Choosing operators to bound an observable: two C–C σ bonds of methyloxirane with its C1–C2 bond stretched to 1.95 Å

Methyloxirane (C₃H₆O, SMILES CC1CO1, with its heavy atoms numbered from the left), with its C1–C2 bond stretched from 1.51 to 1.95 Å. Bond lengths in Å: C2–C3 1.46. We keep 4 electrons in 4 localized RHF/6-31G* orbitals, and freeze the other 28. Filled in the mean field: 1 = σ(C2–C3), 2 = σ(C1–C2). Empty: 3 = σ*(C1–C2), 4 = σ*(C2–C3).

Let a_p and b_p remove an up and a down electron from orbital p, and E_pq = a_p†a_q + b_p†b_q. Then H = Σ h_pq E_pq + ½ Σ (pq|rs) (E_pq E_rs − δ_qr E_ps) is defined by these rounded integrals, with h_pq = h_qp and (pq|rs) = (qp|rs) = (rs|pq). Any others are set to zero. That can drop small repulsion integrals, apart from their mean field, which we add to h. With that and the rounding, this H is only a model of the active space. Energies are in millihartree.
h11 = −2072, h22 = −1796, h33 = −1320, h44 = −1226, h12 = −98, h13 = 31, h14 = −158, h23 = 219, h24 = −44, h34 = 44
(11|11) = 681, (11|22) = 358, (11|33) = 366, (11|44) = 606, (22|22) = 567, (22|33) = 537, (22|44) = 365, (33|33) = 551, (33|44) = 375, (44|44) = 594
(12|12) = 14, (13|13) = 15, (14|14) = 150, (23|23) = 156, (24|24) = 18, (34|34) = 19
(11|12) = 13, (11|13) = 3, (11|14) = 4, (11|23) = −106, (11|24) = 31, (11|34) = −14, (22|12) = 18, (22|13) = −23, (22|14) = 83, (22|23) = −20, (22|24) = −4, (22|34) = −2, (33|12) = 13, (33|13) = −19, (33|14) = 88, (33|23) = −8, (33|24) = −4, (44|12) = 7, (44|13) = 5, (44|14) = 4, (44|23) = −112, (44|24) = 21, (44|34) = −5
(12|13) = −13, (12|14) = 15, (12|23) = −10, (12|24) = 12, (12|34) = −13, (13|14) = −11, (13|24) = −11, (13|34) = 14, (14|23) = −43, (14|24) = −6, (14|34) = 7, (23|24) = −4, (23|34) = −6, (24|34) = −17

E₀ is the lowest energy of this finite-basis H for 4 electrons with total spin 0. ⟨H⟩ is linear in the moments γ_pq = ⟨E_pq⟩ and Γ(pq|rs) = ⟨E_pq E_rs⟩ − δ_qr γ_ps, the spin-free one- and two-electron reduced density matrices (RDMs). As H is real, we can take the state to be real, with γ_pq = γ_qp and Γ(pq|rs) = Γ(rs|pq) = Γ(qp|sr). Minimizing ⟨H⟩ over all values of the moments that meet a chosen set of necessary conditions is a semidefinite program, and gives a lower bound (the variational 2-RDM method, or bootstrap).

Our operators are the excitations E_pq, the triplet excitations M_pq = √6 b_p†a_q, the singlet pairs S_pq = b_q a_p + b_p a_q, the triplet pairs T_pq = √6 a_q a_p, the hole pairs S† and T†, and c_p = √2 a_p and c†. The square roots only clear fractions. Averaging a state over all directions of its spin leaves γ and Γ unchanged, so we always do so, for trial states too. Then γ and Γ determine the averages of our operators' products. Normal ordering gives
⟨S_pq†S_rs⟩ = Γ(pr|qs) + Γ(ps|qr)
⟨T_pq†T_rs⟩ = Γ(pr|qs) − Γ(ps|qr)
For holes, add 2δ_pq w_rs + 2δ_rs w_pq − δ_ps w_rq − δ_rq w_ps to each Γ(pq|rs), where w = δ − γ.

The N-representability conditions that we impose are:
- Sum rules, two for the number of electrons and one for the total spin: Σ γ_pp = 4, Σ_r Γ(pq|rr) = 3γ_pq and Σ_r Γ(pr|rq) = 0.
- Box bounds: 0 ≤ γ_pp ≤ 2, 0 ≤ Γ(pp|qq) ≤ 4, and any other γ is within ±1 and Γ within ±2.
- ⟨A†A⟩ ≥ 0 for each single operator A above.
- The square O†O has ⟨O†O⟩ ≥ 0 for every real combination O of the operators in a chosen basis, so that their moment matrix ⟨A†B⟩ is positive semidefinite. It has a block for each type of operator, and the constant 1 counts as type E. Complete blocks give the P (S, T), Q (S†, T†) and G (E, M) conditions.

This H is small enough to diagonalize, so we do that first. To make a trial state, we take the main kets of the exact lowest state, and optimize and round their amplitudes. This trial state, which we don't normalize, gives an upper bound. In its kets, pq creates the singlet pair a_p†b_q† + a_q†b_p†, and pp creates a_p†b_p†.
ψ = 500|11 22⟩ − 78|11 33⟩ − 45|22 44⟩ + 8|33 44⟩ − 6|12 34⟩ + 6|14 23⟩ − 4|11 44⟩ − 4|12 33⟩ − 4|22 33⟩ + 4|22 34⟩ − 3|12 44⟩
Its energy is U ≈ −5125.548, and its correlation energy, counted from its first ket, is 42. The orbitals hold 1.98, 1.95, 0.05 and 0.02 electrons. By the gap we mean U minus the lower bound, and by a gain or loss a rise or fall of the lower bound. We also solve with complete blocks beforehand, and use that bound and E₀ to judge our progress and decide when to stop.

We want to bound X = γ22 in the lowest state with this number and spin. It is the number of electrons in orbital 2, and is 1.950 in ψ. That lowest state has ⟨H⟩ ≤ U, so we add that to the conditions, and find the least and the greatest X that they allow. We start from 33 operators, and drop 5 that add little to the energy's bound. That gives this basis:
Block E: all but E11 and E44
Block M: all but M21, M43 and M44

We first find the interval that complete blocks allow, so that we can stop if ours gets nearly as narrow. At each step we look for single operators or groups of up to three that would rule out the solution at either end, and shortlist them by cheap estimates that use ψ. We try each candidate by solving for both ends again, and keep the one that narrows the interval most per operator. Those that we show or work through are picked afterwards: the winner, the best for each end and for the energy, and a sample that favours the better ones. We give each with the lowest eigenvalue that its block would have at each end's solution, and with what it would gain for the energy's own lower bound. The ends are rounded outwards, and their rises and falls follow from the rounded ends. Choices are made before rounding, and ties or very near ties are broken arbitrarily. Gains, losses and computed bounds follow from the rounded gaps, so a very small gain or loss shows as zero. Moments, matrix entries, weights and other diagnostics are each rounded from unrounded values, so they can disagree in the last digits, or show as zero when small. Numbers are computed in floating point unless they are called proved. Proved bounds are also rounded outwards, and the proof rounds U up. By the minimizer we mean the optimal moments, taken near their analytic centre if they aren't unique.

Step 1. Now 1.8956 ≤ X ≤ 1.9828, and the gap is 5.04. We try 11 candidates, and show 9.
The solution with the least X has Γ(13|13) = −0.17 (−0.02 in ψ; coefficient 15 in ⟨H⟩, counting every term with this moment). For A = S11†, B = S33† and C = S44†,
⟨A†A⟩ = 4 − 4γ11 + 2Γ(11|11) = 0.045
⟨A†B⟩ = 2Γ(13|13) = −0.34, ⟨B†B⟩ = 4 − 4γ33 + 2Γ(33|33) = 3.79
⟨A†C⟩ = 2Γ(14|14) = −0.43, ⟨B†C⟩ = 2Γ(34|34) = −0.01, ⟨C†C⟩ = 4 − 4γ44 + 2Γ(44|44) = 3.95
So O = A + 0.1B + 0.1C has ⟨O†O⟩ = −0.032, against 0.034 in ψ.
add | eigenvalue at the least X | at the greatest | rise of the least X | fall of the greatest | gain for the energy
E11 | −0.000076 | −0.000035 | 0.0002 | 0.0000 | 0.02
E44 | −0.000063 | −0.000030 | 0.0002 | 0.0000 | 0.02
M21 | −0.0045 | −0.010 | 0.0006 | 0.0002 | 0.04
M43 | −0.0047 | −0.010 | 0.0006 | 0.0001 | 0.03
S11, S22, S44 | −0.029 | −0.028 | 0.0058 | 0.0055 | 1.47
S22, S33, S44 | −0.078 | −0.024 | 0.0044 | 0.0011 | 0.78
S11†, S33†, S44† | −0.032 | −0.029 | 0.0075 | 0.0044 | 1.42
S14†, S23† | −0.0056 | −0.0051 | 0.0003 | 0.0010 | 0.17
S22†, S33†, S44† | −0.029 | −0.029 | 0.0058 | 0.0056 | 1.47
We keep S11†, S33† and S44†.

Step 2. Now 1.9031 ≤ X ≤ 1.9784, and the gap is 3.62. We try 17 candidates, and show 5.
The solution with the least X has Γ(23|23) = −0.43 (−0.30 in ψ; coefficient 156 in ⟨H⟩) and Γ(22|22) = 1.90 (1.95 in ψ). For A = S22†, B = S33† and C = S44†,
⟨A†A⟩ = 4 − 4γ22 + 2Γ(22|22) = 0.192
⟨A†B⟩ = 2Γ(23|23) = −0.851, ⟨B†B⟩ = 4 − 4γ33 + 2Γ(33|33) = 3.80
⟨A†C⟩ = 2Γ(24|24) = −0.32, ⟨B†C⟩ = 2Γ(34|34) = −0.03, ⟨C†C⟩ = 4 − 4γ44 + 2Γ(44|44) = 3.95
So O = A + 0.2B + 0.1C has ⟨O†O⟩ = −0.022, against 0.041 in ψ.
add | at the least | at the greatest | rise | fall | energy
E44 | −0.0012 | −0.00045 | 0.0007 | 0.0001 | 0.06
S22, S33, S44 | −0.090 | −0.020 | 0.0040 | 0.0006 | 0.42
S12† | −0.00015 | −0.00014 | 0.0001 | 0.0000 | 0.01
S22† | −0.061 | −0.047 | 0.0066 | 0.0035 | 1.00
S23† | −0.061 | −0.0017 | 0.0019 | 0.0000 | 0.12
We keep S22†, which puts a singlet pair into σ(C1–C2).

Step 3. Now 1.9097 ≤ X ≤ 1.9749, and the gap is 2.619. We try 18 candidates, and show 8.
The solution with the greatest X has Γ(12|43) = 0.006 (0.001 in ψ; coefficient −26 in ⟨H⟩). For A = T14, B = T23 and C = T24,
⟨A†A⟩ = Γ(11|44) − Γ(14|41) = 0
⟨A†B⟩ = Γ(12|43) − Γ(13|42) = 0.0068, ⟨B†B⟩ = Γ(22|33) − Γ(23|32) = 0.002
⟨A†C⟩ = Γ(12|44) − Γ(14|42) = 0.002, ⟨B†C⟩ = Γ(22|34) − Γ(23|42) = −0.006, ⟨C†C⟩ = Γ(22|44) − Γ(24|42) = 0.05
So O = A − 0.9B − 0.1C has ⟨O†O⟩ = −0.012, against 0.0009 in ψ.
add | at the least | at the greatest | rise | fall | energy
E11 | −0.0018 | −0.00063 | 0.0008 | 0.0004 | 0.075
E44 | −0.0018 | −0.00074 | 0.0008 | 0.0004 | 0.075
S11, S23, S44 | −0.030 | −0.0042 | 0.0013 | 0.0001 | 0.062
S14† | −0.010 | −0.0010 | 0.0009 | 0.0001 | 0.055
S23† | −0.033 | −0.0025 | 0.0020 | 0.0001 | 0.097
T14, T23 | −0.0053 | −0.0058 | 0.0010 | 0.0008 | 0.136
T14, T23, T24 | −0.0056 | −0.0063 | 0.0011 | 0.0009 | 0.146
T14†, T23†, T24† | −0.0065 | −0.0059 | 0.0014 | 0.0009 | 0.153
We keep S23†, which puts a singlet pair into σ(C1–C2) and σ*(C1–C2).

Step 4. Now 1.9117 ≤ X ≤ 1.9748, and the gap is 2.522. We try 15 candidates, and show 8.
The solution with the least X has Γ(12|43) = 0.006 (0.001 in ψ; coefficient −26 in ⟨H⟩). For A = T23 and B = T14,
⟨A†A⟩ = Γ(22|33) − Γ(23|32) = 0
⟨A†B⟩ = Γ(12|43) − Γ(13|42) = 0.0075, ⟨B†B⟩ = Γ(11|44) − Γ(14|41) = 0.003
So O = A − 0.8B has ⟨O†O⟩ = −0.010, against 0.0015 in ψ.
add | at the least | at the greatest | rise | fall | energy
E44 | −0.00067 | −0.00067 | 0.0004 | 0.0003 | 0.042
M21 | −0.0013 | −0.00017 | 0.0001 | 0.0000 | 0.011
S14, S23 | −0.0028 | −0.0026 | 0.0003 | 0.0003 | 0.073
S22, S33, S44 | −0.038 | −0.0077 | 0.0019 | 0.0002 | 0.100
S14† | −0.0060 | −0.0028 | 0.0005 | 0.0004 | 0.086
S34† | −0.0018 | −0.0010 | 0.0007 | 0.0003 | 0.072
T13, T14, T23 | −0.0070 | −0.0059 | 0.0015 | 0.0010 | 0.188
T14, T23 | −0.0061 | −0.0058 | 0.0012 | 0.0009 | 0.175
We keep T14 and T23.

Step 5. Now 1.9129 ≤ X ≤ 1.9739, and the gap is 2.347. We try 19 candidates, and show 9.
The solution with the least X has Γ(34|34) = −0.021 (0.004 in ψ; coefficient 19 in ⟨H⟩), Γ(23|23) = −0.40 (−0.30 in ψ; coefficient 156 in ⟨H⟩), Γ(24|24) = −0.07 (−0.02 in ψ; coefficient 18 in ⟨H⟩), Γ(22|22) = 1.91, Γ(33|33) = 0.084 and Γ(44|44) = 0.020. For O = S33 + 0.8 S44 + 0.2 S22,
⟨O†O⟩ = 2Γ(33|33) + 1.28Γ(44|44) + 0.08Γ(22|22) + 3.2Γ(34|34) + 0.8Γ(23|23) + 0.64Γ(24|24) = 0.168 + 0.026 + 0.153 − 0.067 − 0.320 − 0.045 = −0.085, against 0.032 in ψ.
add | at the least | at the greatest | rise | fall | energy
M21 | −0.0021 | −0.00030 | 0.0003 | 0.0001 | 0.021
M43 | −0.0041 | −0.0014 | 0.0006 | 0.0003 | 0.058
S11, S23, S44 | −0.013 | −0.00035 | 0.0003 | 0.0000 | 0.009
S11, S33, S44 | −0.013 | −0.018 | 0.0011 | 0.0012 | 0.187
S22, S33, S44 | −0.053 | −0.021 | 0.0046 | 0.0015 | 0.406
S13† | −0.00037 | −0.00011 | 0.0001 | 0.0001 | 0.008
S34† | −0.0023 | −0.0012 | 0.0009 | 0.0004 | 0.087
T13 | −0.0011 | −0.00015 | 0.0003 | 0.0001 | 0.013
T13†, T14†, T24† | −0.0019 | 0.0009 | 0.0004 | 0.0000 | 0.001
We keep S22, S33 and S44.

Step 6. Now 1.9175 ≤ X ≤ 1.9724, and the gap is 1.941. We try 24 candidates, and show 8.
The solution with the least X has Γ(24|34) = 0.015 (0.000 in ψ; coefficient −34 in ⟨H⟩), Γ(11|11) = 1.98, Γ(12|13) = 0.00, Γ(14|14) = −0.19, Γ(22|33) = 0.001, Γ(23|32) = 0.000 and Γ(44|44) = 0.020. For O = S23 − S44 − 0.1 S11,
⟨O†O⟩ = [Γ(22|33) + Γ(23|32)] + 2Γ(44|44) + 0.02Γ(11|11) − 4Γ(24|34) − 0.4Γ(12|13) + 0.4Γ(14|14) = 0.001 + 0.040 + 0.040 − 0.060 + 0.000 − 0.076 = −0.055, against 0.0038 in ψ.
add | at the least | at the greatest | rise | fall | energy
E11 | −0.0012 | −0.0010 | 0.0005 | 0.0002 | 0.041
M43 | −0.0054 | −0.000084 | 0.0002 | 0.0000 | 0.007
S11 | −0.018 | −0.017 | 0.0022 | 0.0014 | 0.253
S11, S23 | −0.035 | −0.017 | 0.0042 | 0.0016 | 0.362
S12 | −0.00061 | −0.000022 | 0.0002 | 0.0000 | 0.004
S13† | −0.00021 | −0.00013 | 0.0001 | 0.0000 | 0.002
S34† | −0.00074 | −0.00071 | 0.0003 | 0.0002 | 0.030
T14†, T23†, T34† | −0.000070 | −0.000023 | 0.0000 | 0.0000 | 0.002
We keep S11, which takes a singlet pair from σ(C2–C3).

Step 7. Now 1.9197 ≤ X ≤ 1.9710, and the gap is 1.688. We try 24 candidates, and show 7.
The solution with the greatest X has Γ(13|42) = 0.006 (0.000 in ψ; coefficient −22 in ⟨H⟩), Γ(12|43) = 0.007 (0.001 in ψ; coefficient −26 in ⟨H⟩), Γ(11|44) = 0.001, Γ(14|41) = 0.001, Γ(22|33) = 0.001 and Γ(23|32) = 0.001. For O = S14 − S23,
⟨O†O⟩ = [Γ(11|44) + Γ(14|41)] + [Γ(22|33) + Γ(23|32)] − 2[Γ(12|43) + Γ(13|42)] = 0.002 + 0.002 − 0.026 = −0.022, against 0.0035 in ψ.
add | at the least | at the greatest | rise | fall | energy
M21 | −0.0010 | −0.0010 | 0.0001 | 0.0001 | 0.008
M21, M43 | −0.0079 | −0.0030 | 0.0006 | 0.0002 | 0.039
S14 | −0.0067 | −0.0030 | 0.0003 | 0.0001 | 0.023
S14, S23 | −0.033 | −0.014 | 0.0046 | 0.0022 | 0.406
S23 | −0.031 | −0.0068 | 0.0020 | 0.0002 | 0.109
S14† | −0.012 | −0.013 | 0.0018 | 0.0014 | 0.216
T13†, T14†, T23† | −0.000015 | −0.00010 | 0.0000 | 0.0001 | 0.001
We keep S14 and S23.

We have added 13 operators. We stop here, because little is left to gain in this way. A greedy search for the energy's bound, in which we allow larger groups, would have added the same ones.
basis | least X | greatest X | energy's gap
chosen for X | 1.924 | 1.969 | 1.282
complete | 1.926 | 1.968 | 1.132

For a proof, we bound H + fX from below with our basis, where 1/|f| is about the multiplier of the energy condition at each end. The certificates, rounded to rational numbers and verified in exact arithmetic, prove that in every state with this number and spin:
⟨H⟩ + 95X ≥ −4942.74, so ⟨H⟩ ≤ −5125.54 gives X ≥ 1.924.
⟨H⟩ − 150X ≥ −5420.86, so ⟨H⟩ ≤ −5125.54 gives X ≤ 1.969.
So we have proved 1.924 ≤ X ≤ 1.969 in the lowest state of this H with this number and spin. The exact state from our earlier diagonalization has X ≈ 1.950.